How densely can fermions fill a Landau level with some angular momenta forbidden?

Fermions with two flavours occupy one Landau level of the infinite plane, with magnetic length 1, and m is a pair's relative angular momentum. We bound the greatest filling ν, in particles per flux quantum, at which (a) no pair has m = 0, 1 or 4; (b) no pair has m = 0, 1, 3 or 4; (c) no pair has m = 1, 2, 3, 4 or 5.

Ceilings on ν are rounded up, and ratios come from the printed numbers.

The guiding centres Rⱼ have a structure factor s = ⟨|Σⱼ exp(ik·Rⱼ)|²⟩/N ≥ 0, averaged over angles and without the mean density's peak. Write x = k² and [f] = ∫s f exp(−x/2) dx. A particle has on average aₘ = 2ν − 2(−1)ᵐ + [Lₘ] ≥ 0 partners of relative angular momentum m, with Laguerre's Lₘ(x). Swapping a pair's flavours gives −(−1)ᵐ, so the SU(2) generators' structure factor, also nonnegative, has moments [Lₘ]′ = 3 − (3/2)aₘ for even m and −3 + (1/2)aₘ for odd m. A nonnegative function has a nonnegative moment, and adding amplitudes until only ν is left caps ν. Interval arithmetic proves each inequality for all x ≥ 0.

(a) a₀ = a₁ = a₄ = 0. Laughlin's Π(zᵢ − zⱼ)³, in one flavour, reaches ν = 1/3.
W = 0.7215L₀ + 0.222L₁ + 0.057L₂ + 0.0015L₄ = 1.002 − 0.342x + 0.066x²/2 − 0.006x³/6 + 0.0015x⁴/24 ≥ 0
Y = 0.039L₀ + 0.038L₂ + 0.001L₄ = 0.078 − 0.08x + 0.044x²/2 − 0.004x³/6 + 0.001x⁴/24 ≥ 0

x | 0.5 | 1 | 2 | 4 | 6 | 10 | 15
W | 0.839 | 0.692 | 0.443 | 0.114 | 0.003 | 0.507 | 3.086
Y | 0.043 | 0.019 | 0.001 | 0.078 | 0.300 | 1.228 | 3.687

So 0 ≤ [W] + [Y]′ = 1.35 − 2.004ν, and ν ≤ 0.6737.

(b) a₀ = a₁ = a₃ = a₄ = 0. Laughlin's Π(zᵢ − zⱼ)⁵, in one flavour, reaches ν = 1/5.
W = 0.5485L₀ + 0.265L₁ + 0.123L₂ + 0.047L₃ + 0.0165L₄ = 1 − 0.718x + 0.363x²/2 − 0.113x³/6 + 0.0165x⁴/24 ≥ 0
Y = 0.149L₀ + 0.056L₁ + 0.082L₂ + 0.044L₃ + 0.013L₄ = 0.344 − 0.404x + 0.292x²/2 − 0.096x³/6 + 0.013x⁴/24 ≥ 0

x | 0.5 | 1 | 2 | 3.9 | 7 | 9.4 | 12.9
W | 0.684 | 0.445 | 0.150 | 0.002 | 0.058 | 0.013 | 0.550
Y | 0.177 | 0.071 | 0.001 | 0.165 | 0.483 | 0.387 | 0.081

So 0 ≤ [W] + [Y]′ = 1.184 − 2ν, and ν ≤ 0.5920.

(c) a₁ = a₂ = a₃ = a₄ = a₅ = 0. Halperin's state, with powers 7 (like) and 6 (unlike), reaches ν = 2/13.
W = 0.3585L₀ + 0.2145L₁ + 0.1705L₂ + 0.114L₃ + 0.08L₄ + 0.043L₅ + 0.018L₆ = 0.9985 − 1.5405x + 1.6925x²/2 − 1.224x³/6 + 0.565x⁴/24 − 0.151x⁵/120 + 0.018x⁶/720 ≥ 0
Y = 0.239L₀ + 0.151L₁ + 0.101L₂ + 0.06L₃ + 0.038L₄ + 0.018L₅ + 0.012L₆ = 0.619 − 0.847x + 0.869x²/2 − 0.632x³/6 + 0.308x⁴/24 − 0.09x⁵/120 + 0.012x⁶/720 ≥ 0

x | 0.5 | 1 | 1.8 | 2.2 | 4 | 6.2 | 6.8 | 10
W | 0.416 | 0.123 | 0.002 | 0.023 | 0.161 | 0.036 | 0.021 | 0.802
Y | 0.292 | 0.113 | 0.009 | 0.001 | 0.027 | 0.005 | 0.013 | 0.266

So 0 ≤ [W] + [Y]′ = 0.994 − 1.997ν, and ν ≤ 0.4978.

Optimized ceilings on ν follow, first from the pair constraints up to a given m, and last with one group of them left out.

Constraints | (a) | (b) | (c) | Time
m ≤ 4 | 0.6667 | 0.5890 | – | 0.03 s
m ≤ 5 | 0.6510 | 0.5890 | 0.6346 | 0.04 s
m ≤ 7 | 0.6293 | 0.5805 | 0.4921 | 0.05 s
m ≤ 11 | 0.6186 | 0.5333 | 0.4752 | 0.08 s
m ≤ 15 | 0.6156 | 0.5300 | 0.4667 | 0.1 s
m ≤ 19 | 0.6140 | 0.5296 | 0.4654 | 0.1 s
m ≤ 18 without aₘ ≥ 0 | 0.6379 | 0.5836 | 0.4785 | –
m ≤ 19 without the flavour channel | 0.6922 | 0.6922 | none found | –

So the greatest filling lies (a) between 1/3 and 0.6140, a ratio of 1.84; (b) between 1/5 and 0.5296, a ratio of 2.65; (c) between 2/13 and 0.4654, a ratio of 3.03. With pair constraints alone, the relaxations' optima begin with these uncertified amplitudes, where 0 means under 0.0005:

m | 0 | 1 | 2 | 3 | 4 | 5 | 6 | 7 | 8 | 9
(a) aₘ | 0 | 0 | 3.01 | 2.81 | 0 | 0 | 0 | 2.96 | 0 | 2.41
(b) aₘ | 0 | 0 | 2.70 | 0 | 0 | 5.44 | 0 | 0 | 0 | 0.27
(c) aₘ | 1.19 | 0 | 0 | 0 | 0 | 0 | 0.90 | 7.41 | 1.31 | 1.35